Onsager's bound for 60 ions in an anisotropic harmonic trap

60 classical point ions move in three dimensions, each of charge q = 1. A pair at distance r has the energy qq′/r, and the trap gives each particle (2x² + 3y² + 3z²)/2. Enclose the lowest energy E₀.

Bounds are rounded outwards (lower ones down, upper ones up), and the balanced spring constants down. Gaps come from the printed bounds.

Onsager's idea is to smear each charge over a ball of radius a. By Newton's theorem that can only lower the repulsions, and it adds the self-energy 3q²/(5a). The result is a charged fluid, whose energy is convex in its density, so it can't lie below the fluid's equilibrium.

The fluid. A uniform ellipsoid with charge Q = 60 cancels the trap if its semi-axes have the product 3Q/8 = 45/2 and its depolarizing factors are 1/4, 3/8 and 3/8. The semi-axes X, Y, Z = 3.52098, 2.5279, 2.5279 balance spring constants of 1.99999, 2.99999, 2.99999, just below the true ones, which keeps the bound valid. Its energy is 0.9Q² R_F(X², Y², Z²) = 3240 × 0.35075634 ≈ 1136.451, with Carlson's elliptic integral.

Smearing also raises a particle's trap energy by (4/5)qa². The two costs are least at a³ = (3/8)q, when the ball has the fluid's density, and then total 0.9q²/a. So a = 0.7211, and with the unrounded a each particle costs 1.24805. Subtracting 74.883 gives E₀ ≥ 1061.56.

The best of 300 numerical descents gives 1061.56 ≤ E₀ ≤ 1062.81. Smearing adds 6.240 to each of its second moments Σqx², which the table compares with the fluid's.
axis | fluid's edge | farthest particle | fluid's moment | crystal's | smeared crystal's
x | 3.52 | 2.96 | 148.8 | 142.6 | 148.8
y | 2.53 | 2.00 | 76.68 | 70.63 | 76.87
z | 2.53 | 2.00 | 76.68 | 70.48 | 76.72

Overlapping balls account for 16.7% of the gap (uncertified, from unrounded values): 211 pairs within 1.44, the closest at 1.13. The rest is the smeared crystal's energy above the fluid's. Relative to the correlation energy, 73.64, by which the crystal undercuts the 1136.451 of the fluid, the gap is 1.7%. Other shapes, each at its best size, do no better:
smearing | lower bound | gap
hollow spheres | 1057.82 | 6.8%
Gaussian clouds | 1059.02 | 5.1%

By the virial theorem the trap holds a third of E₀, so in any ground state its energy is between 353.85 and 354.27.